Raising a lower bound with T1 and T2 operators, a few at a time: 8 electrons in 6 orbitals of the nitrate ion with its O1–N, N–O3 and N–O4 bonds stretched to 1.40 Å

The nitrate ion (NO₃⁻, SMILES O=[N+]([O-])[O-], with its heavy atoms numbered from the left), with its O1–N, N–O3 and N–O4 bonds stretched from 1.24 to 1.40 Å. We keep 8 electrons in 6 localized RHF/6-31G orbitals, and freeze the other 24. Filled in the mean field: 1 = σ(O1–N), 2 = σ(N–O3), 3 = π(O1–N), 4 = π(N–O3). Empty: 5 = σ*(O1–N), 6 = σ*(N–O3).

Let a_p and b_p remove an up and a down electron from orbital p, and E_pq = a_p†a_q + b_p†b_q. Then H = Σ h_pq E_pq + ½ Σ (pq|rs) (E_pq E_rs − δ_qr E_ps) is defined by these rounded integrals, with h_pq = h_qp and (pq|rs) = (qp|rs) = (rs|pq). Any others are set to zero. That can drop small repulsion integrals, apart from their mean field, which we add to h. With that and the rounding, this H is only a model of the active space. Energies are in millihartree.
h11 = −4203, h22 = −4204, h33 = −3151, h44 = −3151, h55 = −3191, h66 = −3191, h12 = −190, h15 = 189, h16 = −54, h25 = 54, h26 = −189, h34 = −118, h56 = 98
(11|11) = 773, (11|22) = 467, (11|33) = 552, (11|44) = 322, (11|55) = 702, (11|66) = 435, (22|22) = 773, (22|33) = 322, (22|44) = 552, (22|55) = 434, (22|66) = 703, (33|33) = 640, (33|44) = 256, (33|55) = 589, (33|66) = 305, (44|44) = 640, (44|55) = 305, (44|66) = 589, (55|55) = 716, (55|66) = 407, (66|66) = 716
(12|12) = 20, (13|13) = 40, (15|15) = 200, (16|16) = 22, (24|24) = 40, (25|25) = 22, (26|26) = 200, (34|34) = 12, (35|35) = 28, (46|46) = 28, (56|56) = 20
(11|12) = 21, (11|15) = −42, (11|16) = −24, (11|25) = −36, (11|26) = 124, (11|34) = 24, (22|12) = 21, (22|15) = −124, (22|16) = 36, (22|25) = 24, (22|26) = 42, (22|34) = 24, (33|15) = 109, (33|16) = −19, (33|25) = −33, (33|26) = 59, (33|34) = −13, (33|56) = −10, (44|15) = −59, (44|16) = 33, (44|25) = 19, (44|26) = −109, (44|34) = −13, (44|56) = −10, (55|15) = 39, (55|16) = −24, (55|25) = −33, (55|26) = 108, (55|34) = 9, (66|15) = −108, (66|16) = 33, (66|25) = 24, (66|26) = −39, (66|34) = 9
(12|15) = −23, (12|16) = 14, (12|25) = −14, (12|26) = 23, (12|56) = −12, (13|14) = 9, (13|24) = 10, (13|35) = 16, (13|45) = −9, (15|25) = −15, (15|26) = −54, (15|34) = −31, (15|56) = −20, (16|25) = −9, (16|26) = −15, (16|56) = −16, (23|24) = 9, (24|36) = 9, (24|46) = −16, (25|56) = 16, (26|34) = 31, (26|56) = 20

E₀ is the lowest energy of this finite-basis H for 8 electrons with total spin 0. ⟨H⟩ is linear in the moments γ_pq = ⟨E_pq⟩ and Γ(pq|rs) = ⟨E_pq E_rs⟩ − δ_qr γ_ps, the spin-free one- and two-electron reduced density matrices (RDMs). As H is real, we can take the state to be real, with γ_pq = γ_qp and Γ(pq|rs) = Γ(rs|pq) = Γ(qp|sr). Minimizing ⟨H⟩ over all values of the moments that meet a chosen set of necessary conditions is a semidefinite program, and gives a lower bound (the variational 2-RDM method, or bootstrap).

Our operators are the excitations E_pq, the triplet excitations M_pq = √6 b_p†a_q, the singlet pairs S_pq = b_q a_p + b_p a_q, the triplet pairs T_pq = √6 a_q a_p, the hole pairs S† and T†, and c_p = √2 a_p and c†. The square roots only clear fractions. Averaging a state over all directions of its spin leaves γ and Γ unchanged, so we always do so, for trial states too. Then γ and Γ determine the averages of our operators' products, through ⟨a_p†a_q⟩ = γ_pq/2, ⟨a_p†b_r†b_s a_q⟩ = [2Γ(pq|rs) + Γ(ps|rq)]/6 and ⟨a_p†a_r†a_s a_q⟩ = [Γ(pq|rs) − Γ(ps|rq)]/6, and the same with a and b exchanged.

The N-representability conditions that we impose are:
- Sum rules, two for the number of electrons and one for the total spin: Σ γ_pp = 8, Σ_r Γ(pq|rr) = 7γ_pq and Σ_r Γ(pr|rq) = −2γ_pq.
- The square O†O has ⟨O†O⟩ ≥ 0 for every real combination O of the operators in a chosen basis, so that their moment matrix ⟨A†B⟩ is positive semidefinite. It has a block for each type of operator, and the constant 1 counts as type E. Complete blocks give the P (S, T), Q (S†, T†) and G (E, M) conditions.

For a cubic operator O, the three-body terms cancel in the anticommutator {O†, O} = O†O + OO†, which we take as its square. So ⟨{O†, O}⟩ ≥ 0 is one more condition on the same moments (Erdahl). Cubic operators in the basis get blocks of their own, with entries ⟨{A†, B}⟩. The blocks Ec and Ma hold the products E_pq c_r (spin 1/2) and M_pq a_r (spin 3/2), and if complete they give the T2 condition. Sc and Ta hold S_pq c_r (spin 1/2) and T_pq a_r (spin 3/2), and give T1. Not all are independent, as S_pq c_r + S_qr c_p + S_rp c_q = 0.

This H is small enough to diagonalize, so we do that first. To make a trial state, we take the main kets of the exact lowest state, and optimize and round their amplitudes. This trial state, which we don't normalize, gives an upper bound. In its kets, pq creates the singlet pair a_p†b_q† + a_q†b_p†, and pp creates a_p†b_p†.
ψ = 1000|11 22 33 44⟩ − 103|11 33 44 66⟩ − 103|22 33 44 55⟩ − 26|11 22 33 66⟩ − 26|11 22 44 55⟩ + 20|15 26 33 44⟩ − 15|12 33 44 55⟩ − 14|12 33 44 66⟩ + 11|33 44 55 66⟩ − 9|11 33 44 55⟩ − 9|22 33 44 66⟩ − 8|11 26 33 44⟩ + 8|15 22 33 44⟩ + 6|16 25 33 44⟩ + 3|11 44 55 66⟩ + 3|22 33 55 66⟩ + 2|11 22 33 56⟩ − 2|11 22 34 55⟩ − 2|11 22 34 66⟩ + 2|11 22 44 56⟩ + 2|11 26 44 55⟩ + 2|11 33 44 56⟩ − 2|15 22 33 66⟩ + 2|16 33 44 55⟩ + 2|22 33 44 56⟩ − 2|25 33 44 66⟩ + |15 33 44 66⟩ − |26 33 44 55⟩
Its energy is U ≈ −16979.468, and its correlation energy, counted from its first ket, is 47. The orbitals hold 1.98, 1.98, 2.00, 2.00, 0.02 and 0.02 electrons. By the gap we mean U minus the lower bound, and by a gain or loss a rise or fall of the lower bound. We also use E₀ to judge our progress and decide when to stop.

We start with every linear and quadratic operator in the basis. The bound is then −16980.677.

At each step we look for single operators or small groups that would rule out the current minimizer, and shortlist them, mainly by cheap estimates that use ψ. We try each candidate by solving again, and keep the one that raises the bound most per operator. Those that we show or work through are picked afterwards: the winner, and a sample that favours large gains and violations. Choices are made before rounding, and ties or very near ties are broken arbitrarily. Gains, losses and computed bounds follow from the rounded gaps, so a very small gain or loss shows as zero. Moments, matrix entries, weights and other diagnostics are each rounded from unrounded values, so they can disagree in the last digits, or show as zero when small. Numbers are computed in floating point unless they are called proved. Proved bounds are rounded outwards, and the windows between them come from the printed numbers, as do percentages. By the minimizer we mean the optimal moments, taken near their analytic centre if they aren't unique.

The dual solution is a certificate: it writes ⟨H⟩ as the bound plus nonnegative terms, such as weighted squares. A term's slack is its value in ψ, so the slacks add up to the gap and show where the bound, or ψ, falls short. In a tight certificate, an operator's square can therefore have a large weight only if the operator nearly annihilates ψ. A certificate's split into squares isn't unique, so squares that we quote in different places can come from different splits.

Step 1. The gap is 1.209. We try 13 candidates, and show 7.
Terms with most slack, taking at most one from each block: the square of E11 + 0.98 E55 + 0.88 E33 − 3.5 + … with weight 194 has 0.34; the square of M22 + 0.92 M66 − 0.6 M11 − 0.52 M55 + … with weight 33 has 0.11.
The off-diagonal moments that lower the minimizer's energy most, relative to ψ, are Γ(15|26) = 0.073 (0.067 in ψ; coefficient −108 in ⟨H⟩, counting every term with this moment), Γ(15|15) = −0.2052 (−0.2032 in ψ; coefficient 200 in ⟨H⟩) and Γ(16|22) = −0.006 (0.000 in ψ; coefficient 72 in ⟨H⟩).
Gains from some candidates: E52c6, E61c6 and E66c1 → 0.059; E61c6 and E66c1 → 0.019; M11a2 and M62a6 → 0.067; M21a2 and M51a5 → 0.066; M21a2, M51a5 and M52a6 → 0.120; S16c2 → 0.001; S25c1 → 0.001.
A larger group can help where its members can't. So when progress is slow, we may also add many of a block's operators at once, and repeatedly drop those that the certificate needs least. Of the groups along the way that are small enough for one step (never over 14) and keep over 15% of the gain that the pruning starts with, we take the one that gains most per operator. Blocks that are hardly violated or lack fewer than four operators are left out. A dash means that the operators added gain too little to be worth pruning, or that pruning left no such group. In blocks Ec, Ma and Sc the pruning starts from only 64 of the missing operators.
block | lowest eigenvalue if complete | missing operators | gain from all | group left by pruning | its gain | per operator
Ec | −0.010 | 216 | 1.176 | E52c6, E61c6, E66c1 | 0.059 | 0.020
Ma | −0.0065 | 90 | 0.991 | M11a2, M11a6, M12a5, M21a5, M21a6, M22a5, M22a6, M51a6, M61a2, M61a5, M65a6 | 0.580 | 0.053
Sc | −0.0072 | 90 | 0.662 | S11c2, S22c1, S33c1, S44c2, S55c1, S66c2 | 0.161 | 0.027
We keep M11a2, M11a6, M12a5, M21a5, M21a6, M22a5, M22a6, M51a6, M61a2, M61a5 and M65a6.

If a square averages to −v at the minimizer, forcing it up to zero should raise the bound by about kv²/2, where k is its stiffness. A new operator often gains more than that, since it allows other squares too. One extra solve gives the stiffness of every square: 1/k = gᵀ(∇²Φ)⁻¹g, where g is the gradient of that average with respect to the independent moments, and Φ = −μ Σ log det is the interior-point solver's barrier, summed over the blocks and scalar inequalities, at the central path's point with μ = gap/200.

Step 2. The gap is 0.629. We try 30 candidates, and show 8.
(a) The minimizer has Γ(12|66) = 0.0068 (0.0059 in ψ; coefficient 0 in ⟨H⟩) and Γ(12|12) = 0.0052 (0.0036 in ψ; coefficient 20 in ⟨H⟩). For A = M22a6, B = M12a6, C = M21a6 and D = M61a2,
⟨{A†, A}⟩ = 3γ22 − 3Γ(22|22) − Γ(22|66) − 2Γ(26|62) = 0.00248
⟨{A†, B}⟩ = 3γ12 − 3Γ(12|22) − 2Γ(12|66) − Γ(16|62) = −0.00129, ⟨{B†, B}⟩ = 3γ11 − 2Γ(11|22) − 2Γ(11|66) − Γ(12|21) − Γ(16|61) + Γ(22|66) − Γ(26|62) = 0.0026
⟨{A†, C}⟩ = −3Γ(12|22) + Γ(12|66) − Γ(16|62) = 0.0011, ⟨{B†, C}⟩ = −3Γ(12|12) = −0.0157, ⟨{C†, C}⟩ = 3γ22 − 2Γ(11|22) + Γ(11|66) − Γ(12|21) − Γ(16|61) − 2Γ(22|66) − Γ(26|62) = 0.123
⟨{A†, D}⟩ = 3Γ(16|26) = 0.080, ⟨{B†, D}⟩ = 3Γ(16|16) = −0.076, ⟨{C†, D}⟩ = −3Γ(26|26) = 0.611, ⟨{D†, D}⟩ = 3γ66 + Γ(11|22) − 2Γ(11|66) − Γ(12|21) − Γ(16|61) − 2Γ(22|66) − Γ(26|62) = 5.86
So O = A + 0.9B + 0.24C − 0.03D has ⟨{O†, O}⟩ = −0.0011, against 0.00057 in ψ.
Adding M12a6 would give the enlarged matrix the lowest eigenvalue −0.0018, whose eigenvector's square has stiffness 19000, which suggests a gain of 0.031. It gains 0.047.
(b) The minimizer has Γ(15|62) = −0.0148 (−0.0138 in ψ; coefficient −108 in ⟨H⟩) and Γ(55|66) = 0.007 (0.002 in ψ). For A = M11a2, B = M51a6 and C = M51a2,
⟨{A†, A}⟩ = 3γ11 − 3Γ(11|11) − Γ(11|22) − 2Γ(12|21) = 0.00311
⟨{A†, B}⟩ = −Γ(12|65) − 2Γ(15|62) = 0.01904, ⟨{B†, B}⟩ = 3γ55 − 2Γ(11|55) + Γ(11|66) − Γ(15|51) − Γ(16|61) − 2Γ(55|66) − Γ(56|65) = 0.1242
⟨{A†, C}⟩ = 3γ15 − 3Γ(11|15) − Γ(12|25) − 2Γ(15|22) = −0.053, ⟨{B†, C}⟩ = Γ(11|26) − Γ(12|61) − Γ(25|56) − 2Γ(26|55) = −0.039, ⟨{C†, C}⟩ = 3γ55 + Γ(11|22) − 2Γ(11|55) − Γ(12|21) − Γ(15|51) − 2Γ(22|55) − Γ(25|52) = 5.86
So O = A − 0.15B + 0.01C has ⟨{O†, O}⟩ = −0.00016, against 0.00027 in ψ.
Adding M51a2 would give eigenvalue −0.0015 and stiffness 37000, so we expect 0.042. It gains 0.043.
Gains from other candidates: M11a5 → 0.039; M15a6 → 0.004; M31a3 → 0.004; M44a6 → 0.007; M52a5 → 0.009; M62a5 → 0.012.
We keep M12a6, which takes two electrons from σ(N–O3) and σ*(N–O3) and puts one into σ(O1–N). Since M12a6 puts an electron into the nearly full σ(O1–N), and its adjoint puts an electron into the nearly full σ(N–O3), both nearly annihilate ψ, and its square averages to only 0.0011 there. The new certificate has M12a6 in the square of M22a6 − 0.84 M11a6 + 0.78 M65a6 + 0.56 M12a6 + …, with weight 30, and its cross terms with M12a6 supply −5.4 of the coefficient −30 of Γ(16|62) in ⟨H⟩.

Step 3. The gap is 0.582. We try 31 candidates, and show 8.
Terms with most slack: the square of E15 + 0.97 E55 + 0.97 E11 − 3.52 + … with weight 168 has 0.12; the square of M65a6 − 0.99 M22a6 − 0.6 M21a5 + 0.49 M61a5 + … with weight 29 has 0.06.
(a) The minimizer has Γ(55|66) = 0.006 (0.002 in ψ) and Γ(15|62) = −0.0147 (−0.0138 in ψ; coefficient −108 in ⟨H⟩). For A = M11a5, B = M22a5, C = M65a6 and D = M21a6,
⟨{A†, A}⟩ = 3γ11 − 3Γ(11|11) − Γ(11|55) − 2Γ(15|51) = 0.00268
⟨{A†, B}⟩ = −Γ(11|22) − 2Γ(12|21) = −0.00376, ⟨{B†, B}⟩ = 3γ22 − 3Γ(22|22) − Γ(22|55) − 2Γ(25|52) = 0.00721
⟨{A†, C}⟩ = Γ(11|66) + 2Γ(16|61) = −0.00140, ⟨{B†, C}⟩ = Γ(22|66) + 2Γ(26|62) = 0.00365, ⟨{C†, C}⟩ = 3γ66 − Γ(55|66) − 2Γ(56|65) − 3Γ(66|66) = 0.0034
⟨{A†, D}⟩ = −2Γ(12|65) − Γ(15|62) = −0.0066, ⟨{B†, D}⟩ = Γ(12|65) − Γ(15|62) = 0.0254, ⟨{C†, D}⟩ = −Γ(12|65) − 2Γ(15|62) = 0.0188, ⟨{D†, D}⟩ = 3γ22 − 2Γ(11|22) + Γ(11|66) − Γ(12|21) − Γ(16|61) − 2Γ(22|66) − Γ(26|62) = 0.124
So O = A + B + 0.6C − 0.24D has ⟨{O†, O}⟩ = −0.0010, against 0.00089 in ψ.
Adding M11a5 would give eigenvalue −0.00094 and stiffness 59000, so we expect 0.026. It gains 0.044.
(b) The minimizer has Γ(15|62) = −0.0147 (−0.0138 in ψ; coefficient −108 in ⟨H⟩). For A = M11a2, B = M51a6 and C = M51a2,
⟨{A†, A}⟩ = 3γ11 − 3Γ(11|11) − Γ(11|22) − 2Γ(12|21) = 0.00301
⟨{A†, B}⟩ = −Γ(12|65) − 2Γ(15|62) = 0.0188, ⟨{B†, B}⟩ = 3γ55 − 2Γ(11|55) + Γ(11|66) − Γ(15|51) − Γ(16|61) − 2Γ(55|66) − Γ(56|65) = 0.125
⟨{A†, C}⟩ = 3γ15 − 3Γ(11|15) − Γ(12|25) − 2Γ(15|22) = −0.057, ⟨{B†, C}⟩ = Γ(11|26) − Γ(12|61) − Γ(25|56) − 2Γ(26|55) = −0.04, ⟨{C†, C}⟩ = 3γ55 + Γ(11|22) − 2Γ(11|55) − Γ(12|21) − Γ(15|51) − 2Γ(22|55) − Γ(25|52) = 5.86
So O = A − 0.15B + 0.01C has ⟨{O†, O}⟩ = −0.00025, against 0.00027 in ψ.
Adding M51a2 would give eigenvalue −0.0013 and stiffness 38000, so we expect 0.032. It gains 0.040.
Gains from other candidates: M44a6 → 0.006; M51a5 → 0.031; M51a5, M61a6 and M62a5 → 0.056; M52a5 → 0.020; M62a5 → 0.018; M62a6 → 0.008.
We keep M11a5, which takes two electrons from σ(O1–N) and σ*(O1–N) and puts one into σ(O1–N). The new certificate has M11a5 in the square of M65a6 + 0.81 M11a5 + 0.71 M22a5 + 0.41 M12a6 + …, with weight 31.

Step 4. The gap is 0.538. We try 30 candidates, and show 9.
Slack in each block or other part of the certificate, leaving out any that rounds to zero: E 0.23, M 0.03, S 0.02, S† 0.12, T† 0.04, Ma 0.10.
The minimizer has Γ(55|55) = 0.0244 (0.0234 in ψ) and Γ(16|65) = 0.0013 (0.0002 in ψ; coefficient −32 in ⟨H⟩). For A = M51a5, B = M65a6 and C = M21a6,
⟨{A†, A}⟩ = 3γ55 − Γ(11|55) − 2Γ(15|51) − 3Γ(55|55) = −0.0003
⟨{A†, B}⟩ = Γ(15|66) + 2Γ(16|65) = 0.0010, ⟨{B†, B}⟩ = 3γ66 − Γ(55|66) − 2Γ(56|65) − 3Γ(66|66) = 0.0032
⟨{A†, C}⟩ = −2Γ(25|56) − Γ(26|55) = 0.0004, ⟨{B†, C}⟩ = −Γ(12|65) − 2Γ(15|62) = 0.019, ⟨{C†, C}⟩ = 3γ22 − 2Γ(11|22) + Γ(11|66) − Γ(12|21) − Γ(16|61) − 2Γ(22|66) − Γ(26|62) = 0.12
So O = A − 0.7B + 0.1C has ⟨{O†, O}⟩ = −0.0015, against 0.0010 in ψ.
Adding M51a5 would give eigenvalue −0.0016 and stiffness 9300, so we expect 0.012. It gains 0.024.
Other candidates:
add | lowest eigenvector of the enlarged matrix | eigenvalue −v | eigenvector's square in ψ | k | kv²/2 | gain
M25a6 | 0.6 M65a6 + 0.5 M22a6 + 0.3 M11a5 + 0.012 M25a6 + … | −0.00058 | 0.00028 | 120000 | 0.020 | 0.041
M33a5 | 0.7 M65a6 − 0.4 M33a5 + 0.3 M11a5 + 0.2 M12a6 + … | −0.00013 | 0.00044 | 140000 | 0.001 | 0.004
M44a5 | 0.6 M11a5 + 0.5 M22a5 + 0.4 M65a6 + 0.4 M44a5 + … | −0.00011 | 0.00038 | 260000 | 0.002 | 0.004
M44a6 | 0.6 M44a6 + 0.6 M22a6 + 0.5 M11a6 − 0.2 M65a6 + … | −0.00026 | 0.00011 | 130000 | 0.004 | 0.011
M51a2 | 0.7 M11a2 − 0.4 M22a5 + 0.4 M11a5 + 0.03 M51a2 + … | −0.00078 | 0.00020 | 34000 | 0.010 | 0.015
M52a6, M62a5 | 0.6 M65a6 − 0.5 M52a6 + 0.4 M22a5 + 0.4 M22a6 + … | −0.0022 | 0.0019 | 7000 | 0.017 | 0.058
M55a6 | 0.9 M55a6 + 0.3 M65a6 − 0.3 M22a6 + 0.1 M12a5 + … | −0.0012 | 0.00030 | 13000 | 0.009 | 0.019
M62a6 | 0.5 M62a6 − 0.5 M65a6 + 0.5 M22a6 − 0.3 M11a5 + … | −0.00025 | 0.00023 | 14000 | <0.001 | 0.002
We keep M25a6, which takes two electrons from σ*(O1–N) and σ*(N–O3) and puts one into σ(N–O3).

Step 5. The gap is 0.497. We try 31 candidates, and show 11.
(a) The minimizer has Γ(55|66) = 0.006 (0.002 in ψ) and Γ(25|65) = −0.0006 (0.0002 in ψ; coefficient 32 in ⟨H⟩). For A = M65a6, B = M52a6, C = M21a6 and D = M25a6,
⟨{A†, A}⟩ = 3γ66 − Γ(55|66) − 2Γ(56|65) − 3Γ(66|66) = 0.00336
⟨{A†, B}⟩ = −3Γ(25|65) = 0.00194, ⟨{B†, B}⟩ = 3γ55 − 2Γ(22|55) + Γ(22|66) − Γ(25|52) − Γ(26|62) − 2Γ(55|66) − Γ(56|65) = 0.0065
⟨{A†, C}⟩ = −Γ(12|65) − 2Γ(15|62) = 0.0187, ⟨{B†, C}⟩ = −3Γ(12|52) = −0.0004, ⟨{C†, C}⟩ = 3γ22 − 2Γ(11|22) + Γ(11|66) − Γ(12|21) − Γ(16|61) − 2Γ(22|66) − Γ(26|62) = 0.124
⟨{A†, D}⟩ = 3γ26 − Γ(25|56) − 2Γ(26|55) − 3Γ(26|66) = −0.043, ⟨{B†, D}⟩ = −3Γ(25|25) = 0.076, ⟨{C†, D}⟩ = −Γ(12|25) − 2Γ(15|22) + Γ(15|66) − Γ(16|65) = −0.05, ⟨{D†, D}⟩ = 3γ22 − 2Γ(22|55) − 2Γ(22|66) − Γ(25|52) − Γ(26|62) + Γ(55|66) − Γ(56|65) = 5.86
So O = A − 0.4B − 0.15C + 0.01D has ⟨{O†, O}⟩ = −0.00075, against 0.0013 in ψ.
Adding M52a6 would give eigenvalue −0.0016 and stiffness 8100, so we expect 0.010. It gains 0.035.
(b) The minimizer has Γ(55|55) = 0.0244 (0.0234 in ψ) and Γ(11|25) = 0.0011 (0.0001 in ψ; coefficient −72 in ⟨H⟩). For A = M51a5, B = M21a5 and C = M12a5,
⟨{A†, A}⟩ = 3γ55 − Γ(11|55) − 2Γ(15|51) − 3Γ(55|55) = −0.00021
⟨{A†, B}⟩ = 3γ25 − 2Γ(11|25) − Γ(12|51) − 3Γ(25|55) = −0.0011, ⟨{B†, B}⟩ = 3γ22 − 2Γ(11|22) + Γ(11|55) − Γ(12|21) − Γ(15|51) − 2Γ(22|55) − Γ(25|52) = 0.0045
⟨{A†, C}⟩ = −3Γ(12|15) = −0.0019, ⟨{B†, C}⟩ = −3Γ(12|12) = −0.015, ⟨{C†, C}⟩ = 3γ11 − 2Γ(11|22) − 2Γ(11|55) − Γ(12|21) − Γ(15|51) + Γ(22|55) − Γ(25|52) = 0.123
So O = A + 0.4B + 0.1C has ⟨{O†, O}⟩ = −0.00072, against 0.00087 in ψ.
Adding M51a5 would give eigenvalue −0.0017 and stiffness 9800, so we expect 0.014. It gains 0.024.
Gains from other candidates: M12a3 and M31a2 → 0.002; M15a6 → 0.023; M33a5 → 0.005; M34a6 → 0.009; M43a6 → 0.008; M44a5 → 0.005; M44a6 → 0.011; M51a2 → 0.020; M62a5 → 0.009.
We keep M52a6, which takes two electrons from σ(N–O3) and σ*(N–O3) and puts one into σ*(O1–N). Since M52a6 takes an electron from the nearly empty σ*(N–O3), and its adjoint puts an electron into the nearly full σ(N–O3), both nearly annihilate ψ, and its square averages to only 0.0075 there. The new certificate has M52a6 in the square of M11a6 − 0.8 M11a2 + 0.68 M22a6 − 0.19 M52a6 + …, with weight 62, and its cross terms with M52a6 supply 33 of the coefficient 48 of Γ(25|66) in ⟨H⟩.

Step 6. The gap is 0.462. We try 30 candidates, and show 8.
add | eigenvector | −v | in ψ | k | kv²/2 | gain
M15a6 | 0.6 M11a6 − 0.5 M65a6 − 0.3 M22a5 + 0.017 M15a6 + … | −0.00049 | 0.00057 | 80000 | 0.010 | 0.021
M33a5 | 0.8 M65a6 − 0.4 M33a5 + 0.3 M11a5 + 0.3 M22a5 + … | −0.00012 | 0.00020 | 140000 | 0.001 | 0.004
M33a6 | 0.7 M33a6 + 0.6 M22a6 − 0.3 M65a6 + 0.2 M21a6 + … | −0.00029 | 0.00010 | 78000 | 0.003 | 0.006
M42a4 | 0.7 M42a4 + 0.5 M22a6 − 0.5 M11a2 + 0.2 M11a6 + … | −0.00020 | 0.00014 | 120000 | 0.002 | 0.007
M51a2 | 0.6 M11a2 + 0.5 M11a5 − 0.4 M22a5 + 0.03 M51a2 + … | −0.0010 | 0.00025 | 37000 | 0.019 | 0.025
M51a5 | 0.8 M51a5 − 0.4 M65a6 + 0.3 M11a6 − 0.2 M61a5 + … | −0.0016 | 0.00051 | 8500 | 0.011 | 0.016
M55a6 | 0.9 M55a6 − 0.4 M22a6 + 0.2 M65a6 + 0.1 M52a6 + … | −0.0012 | 0.00019 | 15000 | 0.011 | 0.025
M61a6 | 0.5 M65a6 − 0.5 M11a6 + 0.4 M61a6 + 0.4 M11a5 + … | −0.00068 | 0.00046 | 17000 | 0.004 | 0.011
We keep M51a2, which takes two electrons from σ(O1–N) and σ(N–O3) and puts one into σ*(O1–N).

Step 7. The gap is 0.437. We try 30 candidates, and show 11.
(a) The minimizer has Γ(55|55) = 0.0241 (0.0234 in ψ) and Γ(55|66) = 0.0052 (0.0019 in ψ). For A = M51a5, B = M65a6, C = M21a6 and D = M25a6,
⟨{A†, A}⟩ = 3γ55 − Γ(11|55) − 2Γ(15|51) − 3Γ(55|55) = 0.00021
⟨{A†, B}⟩ = Γ(15|66) + 2Γ(16|65) = 0.00053, ⟨{B†, B}⟩ = 3γ66 − Γ(55|66) − 2Γ(56|65) − 3Γ(66|66) = 0.0034
⟨{A†, C}⟩ = −2Γ(25|56) − Γ(26|55) = 0.0005, ⟨{B†, C}⟩ = −Γ(12|65) − 2Γ(15|62) = 0.0184, ⟨{C†, C}⟩ = 3γ22 − 2Γ(11|22) + Γ(11|66) − Γ(12|21) − Γ(16|61) − 2Γ(22|66) − Γ(26|62) = 0.124
⟨{A†, D}⟩ = Γ(15|26) + 2Γ(16|25) = 0.034, ⟨{B†, D}⟩ = 3γ26 − Γ(25|56) − 2Γ(26|55) − 3Γ(26|66) = −0.046, ⟨{C†, D}⟩ = −Γ(12|25) − 2Γ(15|22) + Γ(15|66) − Γ(16|65) = −0.04, ⟨{D†, D}⟩ = 3γ22 − 2Γ(22|55) − 2Γ(22|66) − Γ(25|52) − Γ(26|62) + Γ(55|66) − Γ(56|65) = 5.86
So O = A − 0.8B + 0.1C − 0.01D has ⟨{O†, O}⟩ = −0.00082, against 0.00030 in ψ.
Adding M51a5 would give eigenvalue −0.0010 and stiffness 9600, so we expect 0.005. It gains 0.012.
(b) The minimizer has Γ(55|66) = 0.0052 (0.0019 in ψ) and Γ(55|55) = 0.0241 (0.0234 in ψ). For A = M55a6 and B = M12a5,
⟨{A†, A}⟩ = 3γ55 − 3Γ(55|55) − Γ(55|66) − 2Γ(56|65) = 0.0020
⟨{A†, B}⟩ = Γ(12|65) + 2Γ(15|62) = −0.0184, ⟨{B†, B}⟩ = 3γ11 − 2Γ(11|22) − 2Γ(11|55) − Γ(12|21) − Γ(15|51) + Γ(22|55) − Γ(25|52) = 0.124
So O = A + 0.15B has ⟨{O†, O}⟩ = −0.00073, against 0.00035 in ψ.
Adding M55a6 would give eigenvalue −0.0013 and stiffness 16000, so we expect 0.014. It gains 0.036.
Gains from other candidates: M12a3 and M31a2 → 0.001; M34a6 → 0.010; M41a4 → 0.002; M44a5 → 0.006; M44a6 → 0.018; M52a5 → 0.029; M61a6 → 0.005; M62a5 → 0.008; M62a6 → 0.004.
We keep M55a6, which takes two electrons from σ*(O1–N) and σ*(N–O3) and puts one into σ*(O1–N).

Step 8. The gap is 0.401. We try 29 candidates, and show 7.
Slack by part: E 0.161, M 0.022, S 0.012, S† 0.097, T† 0.022, Ma 0.087.
The minimizer has Γ(55|66) = 0.0046 (0.0019 in ψ) and Γ(55|55) = 0.0238 (0.0234 in ψ). For A = M55a6, B = M52a5, C = M51a6 and D = M12a5,
⟨{A†, A}⟩ = 3γ55 − 3Γ(55|55) − Γ(55|66) − 2Γ(56|65) = 0.00314
⟨{A†, B}⟩ = 2Γ(25|56) + Γ(26|55) = −0.00060, ⟨{B†, B}⟩ = 3γ55 − Γ(22|55) − 2Γ(25|52) − 3Γ(55|55) = 0.00547
⟨{A†, C}⟩ = −3Γ(15|55) + Γ(15|66) − Γ(16|65) = 0.0041, ⟨{B†, C}⟩ = Γ(12|65) − Γ(15|62) = 0.0247, ⟨{C†, C}⟩ = 3γ55 − 2Γ(11|55) + Γ(11|66) − Γ(15|51) − Γ(16|61) − 2Γ(55|66) − Γ(56|65) = 0.127
⟨{A†, D}⟩ = Γ(12|65) + 2Γ(15|62) = −0.0181, ⟨{B†, D}⟩ = 3γ15 − Γ(12|25) − 2Γ(15|22) − 3Γ(15|55) = 0.0036, ⟨{C†, D}⟩ = 0, ⟨{D†, D}⟩ = 3γ11 − 2Γ(11|22) − 2Γ(11|55) − Γ(12|21) − Γ(15|51) + Γ(22|55) − Γ(25|52) = 0.124
So O = A + 0.9B − 0.2C + 0.1D has ⟨{O†, O}⟩ = −0.00069, against 0.00063 in ψ.
Adding M52a5 would give eigenvalue −0.0012 and stiffness 25000, so we expect 0.018. It gains 0.028.
Gains from other candidates: M21a2 → 0.005; M43a5 → 0.002; M51a5 → 0.016; M61a6 → 0.011; M61a6 and M62a5 → 0.031; M62a6 → 0.027.
We keep M52a5, which takes two electrons from σ(N–O3) and σ*(O1–N) and puts one into σ*(O1–N).

Step 9. The gap is 0.373. We try 28 candidates, and show 7.
add | eigenvector | −v | in ψ | k | kv²/2 | gain
M12a3, M31a2 | M31a2 − 0.2 M12a3 | −0.00036 | 0.0019 | 15000 | 0.001 | 0.001
M15a6 | 0.6 M22a5 − 0.4 M11a6 + 0.4 M55a6 − 0.015 M15a6 + … | −0.00030 | 0.00027 | 180000 | 0.008 | 0.020
M21a2 | 0.6 M21a2 + 0.4 M22a5 − 0.4 M11a5 − 0.3 M12a6 + … | −0.00058 | 0.00041 | 21000 | 0.004 | 0.006
M32a3 | 0.8 M22a6 − 0.5 M32a3 + 0.2 M21a5 + 0.1 M21a6 + … | −0.00018 | 0.000066 | 170000 | 0.003 | 0.008
M43a5 | 0.7 M22a5 + 0.6 M11a5 + 0.3 M65a6 − 0.2 M43a5 + … | −0.000057 | 0.00014 | 530000 | 0.001 | 0.002
M51a5 | 0.7 M51a5 − 0.6 M65a6 − 0.4 M22a5 − 0.2 M11a5 + … | −0.0011 | 0.00018 | 13000 | 0.008 | 0.014
M61a6 | 0.5 M11a5 + 0.5 M65a6 + 0.5 M61a6 + 0.3 M12a6 + … | −0.00077 | 0.00034 | 16000 | 0.005 | 0.008
We keep M15a6, which takes two electrons from σ*(O1–N) and σ*(N–O3) and puts one into σ(O1–N).

Step 10. The gap is 0.353. We try 29 candidates, and show 7.
Terms with most slack: the square of E26 + 0.99 E11 + 0.94 E55 − 3.64 + … with weight 151 has 0.07; the square of S11† − 0.7 S12† + 0.54 S22† + 0.25 S44† + … with weight 88 has 0.040.
(a) The minimizer has Γ(55|66) = 0.0049 (0.0019 in ψ) and Γ(16|65) = 0.0008 (0.0002 in ψ; coefficient −32 in ⟨H⟩). For A = M65a6, B = M51a5, C = M21a6 and D = M25a6,
⟨{A†, A}⟩ = 3γ66 − Γ(55|66) − 2Γ(56|65) − 3Γ(66|66) = 0.00312
⟨{A†, B}⟩ = Γ(15|66) + 2Γ(16|65) = 0.00082, ⟨{B†, B}⟩ = 3γ55 − Γ(11|55) − 2Γ(15|51) − 3Γ(55|55) = 0.0008
⟨{A†, C}⟩ = −Γ(12|65) − 2Γ(15|62) = 0.0179, ⟨{B†, C}⟩ = −2Γ(25|56) − Γ(26|55) = −0.0001, ⟨{C†, C}⟩ = 3γ22 − 2Γ(11|22) + Γ(11|66) − Γ(12|21) − Γ(16|61) − 2Γ(22|66) − Γ(26|62) = 0.125
⟨{A†, D}⟩ = 3γ26 − Γ(25|56) − 2Γ(26|55) − 3Γ(26|66) = −0.046, ⟨{B†, D}⟩ = Γ(15|26) + 2Γ(16|25) = 0.035, ⟨{C†, D}⟩ = −Γ(12|25) − 2Γ(15|22) + Γ(15|66) − Γ(16|65) = −0.04, ⟨{D†, D}⟩ = 3γ22 − 2Γ(22|55) − 2Γ(22|66) − Γ(25|52) − Γ(26|62) + Γ(55|66) − Γ(56|65) = 5.86
So O = A − 0.8B − 0.14C + 0.01D has ⟨{O†, O}⟩ = −0.0010, against 0.00019 in ψ.
Adding M51a5 would give eigenvalue −0.0010 and stiffness 15000, so we expect 0.008. It gains 0.015.
(b) The minimizer has Γ(13|13) = 0.0059 (0.0053 in ψ; coefficient 40 in ⟨H⟩). For A = M31a2 and B = M12a3,
⟨{A†, A}⟩ = 3γ33 + Γ(11|22) − 2Γ(11|33) − Γ(12|21) − Γ(13|31) − 2Γ(22|33) − Γ(23|32) = 0.00415
⟨{A†, B}⟩ = 3Γ(13|13) = 0.01771, ⟨{B†, B}⟩ = 3γ11 − 2Γ(11|22) − 2Γ(11|33) − Γ(12|21) − Γ(13|31) + Γ(22|33) − Γ(23|32) = 0.0676
So O = A − 0.3B has ⟨{O†, O}⟩ = −0.00039, against 0.0022 in ψ.
Adding M12a3 and M31a2 would give eigenvalue −0.00047 and stiffness 14000, so we expect 0.002. They gain 0.001, though neither helps alone.
Gains from other candidates: M21a2 → 0.004; M32a3 → 0.008; M61a6 → 0.010; M61a6 and M62a5 → 0.020; M62a6 → 0.008.
We keep M51a5, which takes two electrons from σ(O1–N) and σ*(O1–N) and puts one into σ*(O1–N).

Step 11. The gap is 0.338. We try 29 candidates, and show 7.
Gains from some candidates: M12a3 and M31a2 → 0.002; M21a2 → 0.003; M23a4 → 0.001; M32a3 → 0.005; M42a3 → 0.001; M43a5 → 0.004; M62a6 → 0.005.
We again add many operators at once and prune them. In blocks Ec, Ma and Sc the pruning starts from only 64 of the missing operators.
block | lowest eigenvalue if complete | missing operators | gain from all | group left by pruning | its gain | per operator
Ec | −0.0028 | 216 | 0.305 | – | – | –
Ma | −0.0025 | 70 | 0.120 | M21a2, M62a5 | 0.023 | 0.012
Sc | −0.0017 | 90 | 0.079 | S11c2, S22c1, S33c1, S44c2, S55c1, S66c2 | 0.023 | 0.0038
We keep M21a2 and M62a5.

Step 12. The gap is 0.315. We try 36 candidates, and show 7.
Gains from some candidates: M12a3, M31a2 and M31a6 → 0.001; M32a3 → 0.004; M32a4 → 0.002; M33a6 → 0.001; M43a5 → 0.005; M61a6 → 0.002; M62a6 → 0.003.
We again add many operators at once and prune them. In blocks Ec, Ma and Sc the pruning starts from only 64 of the missing operators.
block | lowest eigenvalue if complete | missing operators | gain from all | group left by pruning | its gain | per operator
Ec | −0.0025 | 216 | 0.282 | – | – | –
Ma | −0.0022 | 68 | 0.097 | M12a3, M31a2, M35a6 | 0.022 | 0.0073
Sc | −0.0016 | 90 | 0.077 | S11c2, S22c1, S33c1, S44c2, S55c1, S66c2 | 0.030 | 0.0050
We keep M12a3, M31a2 and M35a6.

Step 13. The gap is 0.293. We try 35 candidates, and show 4.
Slack by part: E 0.134, M 0.007, S 0.019, S† 0.055, T† 0.013, Ma 0.065.
Gains from some candidates: M21a3 → 0.003; M32a3 → 0.003; M41a3 → 0.002; M41a4 and M42a3 → 0.004.
We again add many operators at once and prune them. In blocks Ec, Ma and Sc the pruning starts from only 64 of the missing operators.
block | lowest eigenvalue if complete | missing operators | gain from all | group left by pruning | its gain | per operator
Ec | −0.0021 | 216 | 0.260 | – | – | –
Ma | −0.0021 | 65 | 0.075 | M21a4, M41a2, M45a6 | 0.014 | 0.0047
Sc | −0.0013 | 90 | 0.064 | S11c2, S22c1, S33c1, S44c2, S55c1, S56c1, S66c2 | 0.020 | 0.0029
We keep M21a4, M41a2 and M45a6.

Step 14. The gap is 0.279. We try 33 candidates, and show 9.
Off the diagonal, the energy is lowered most by Γ(15|26) = 0.0694 (0.0670 in ψ; coefficient −108 in ⟨H⟩), Γ(16|22) = −0.0033 (−0.0001 in ψ; coefficient 72 in ⟨H⟩), Γ(11|25) = 0.0033 (0.0001 in ψ; coefficient −72 in ⟨H⟩) and Γ(16|44) = −0.0035 (−0.0002 in ψ; coefficient 66 in ⟨H⟩).
add | eigenvector | −v | in ψ | k | kv²/2 | gain
M13a4 | 0.7 M11a6 − 0.4 M12a6 − 0.3 M22a5 + 0.017 M13a4 + … | −0.000020 | 0.00011 | 580000 | <0.001 | 0.001
M21a3 | 0.9 M31a2 + 0.4 M41a2 − 0.2 M12a3 − 0.04 M21a3 + … | −0.00012 | 0.00084 | 130000 | 0.001 | 0.002
M32a3 | 0.8 M22a6 − 0.4 M32a3 + 0.3 M21a5 + 0.2 M11a2 + … | −0.00012 | 0.000044 | 220000 | 0.002 | 0.005
M32a6 | M31a2 − 0.2 M12a3 − 0.2 M32a6 + 0.1 M41a2 + … | −0.000058 | 0.00085 | 120000 | <0.001 | 0.001
M33a5 | 0.5 M65a6 − 0.4 M33a5 − 0.4 M22a5 + 0.3 M21a5 + … | −0.000034 | 0.000068 | 360000 | <0.001 | 0.001
M34a5 | 0.5 M22a6 − 0.5 M11a5 − 0.4 M55a6 + 0.04 M34a5 + … | −0.000012 | 0.000069 | 1600000 | <0.001 | 0.001
M41a5 | M41a2 + 0.2 M21a4 − 0.1 M41a5 + 0.1 M31a2 + … | −0.000045 | 0.00084 | 140000 | <0.001 | 0.001
M43a5 | 0.8 M11a5 + 0.4 M21a5 + 0.3 M12a6 − 0.2 M43a5 + … | −0.000040 | 0.000052 | 430000 | <0.001 | 0.002
M62a6 | 0.7 M22a6 + 0.4 M62a6 − 0.3 M12a6 − 0.2 M55a6 + … | −0.00013 | 0.000090 | 100000 | 0.001 | 0.004
We keep M32a3, which takes two electrons from σ(N–O3) and π(O1–N) and puts one into π(O1–N).

At step 14 we also tried adding many operators at once and pruning them, but got no better small group. With 29 operators added, the bound is −16979.742 and the gap is 0.274. We stop here, after trying two more steps and undoing them, because they gain little per operator. The first one's best candidate, M31a3, would gain only 0.003. Adding many operators at once and pruning them gives no better small group.

To judge what completing one block would gain, we can add up kv²/2 over the negative eigenvectors that it would have at the last minimizer:
block | lowest eigenvalue | Σ kv²/2 | gain
Ec | −0.0012 | 0.34 | 0.241
Ma | −0.00091 | 0.061 | 0.056
Sc | −0.0010 | 0.062 | 0.053
Ta | 0.0005 | 0 | 0.000
Completing every cubic block would leave a gap of 0.033.

To see which of the first 13 choices still matter, we take each out of the final basis in turn:
operators | gain when added | loss if removed now
M11a2, M11a6, M12a5, M21a5, M21a6, M22a5, M22a6, M51a6, M61a2, M61a5, M65a6 | 0.580 | 0.747
M12a6 | 0.047 | 0.040
M11a5 | 0.044 | 0.043
M25a6 | 0.041 | 0.022
M52a6 | 0.035 | 0.018
M51a2 | 0.025 | 0.043
M55a6 | 0.036 | 0.034
M52a5 | 0.028 | 0.019
M15a6 | 0.020 | 0.021
M51a5 | 0.015 | 0.014
M21a2, M62a5 | 0.023 | 0.024
M12a3, M31a2, M35a6 | 0.022 | 0.017
M21a4, M41a2, M45a6 | 0.014 | 0.016

The sum-of-squares certificate for the conditions that we chose, rounded to rational numbers and verified in exact arithmetic, proves E₀ ≥ −16979.743. These are some of its main squares:
weight | operator | slack
318 | S11† + 0.13 S12† − 0.12 S15† + 0.1 S55† + … | 0.013
309 | S22† + 0.17 S12† + 0.11 S26† + 0.1 S66† + … | 0.012
102 | M11a6 − 0.42 M11a2 − 0.35 M22a5 − 0.27 M55a6 + … | 0.009
91 | M22a6 − 0.35 M55a6 − 0.35 M11a2 − 0.32 M11a5 + … | 0.006
73 | M11a5 + 0.46 M12a6 − 0.44 M21a2 + 0.39 M65a6 + … | 0.007
67 | M22a5 − 0.69 M21a2 + 0.46 M65a6 − 0.28 M11a2 + … | 0.011
To see why S11† and S55† go together, note that S11†|22 33 44 55⟩ = S55†|11 22 33 44⟩. These kets have amplitudes −103 and 1000 in ψ, so they cancel in S11† + 0.1 S55†. Its square averages to 0.00046 in ψ, against 0.042 for S11† alone.
Note that S22†|11 33 44 66⟩ = S66†|11 22 33 44⟩. These kets have amplitudes −103 and 1000 in ψ, so they cancel in S22† + 0.1 S66†. Its square averages to 0.00046 in ψ, against 0.042 for S22† alone.

With the trial state, we have proved −16979.743 ≤ E₀ ≤ −16979.468, a window of 0.275, or 0.59% of ψ's correlation energy. Our earlier diagonalization gave E₀ ≈ −16979.495, so the lower bound is off by 0.248 and the upper by 0.027.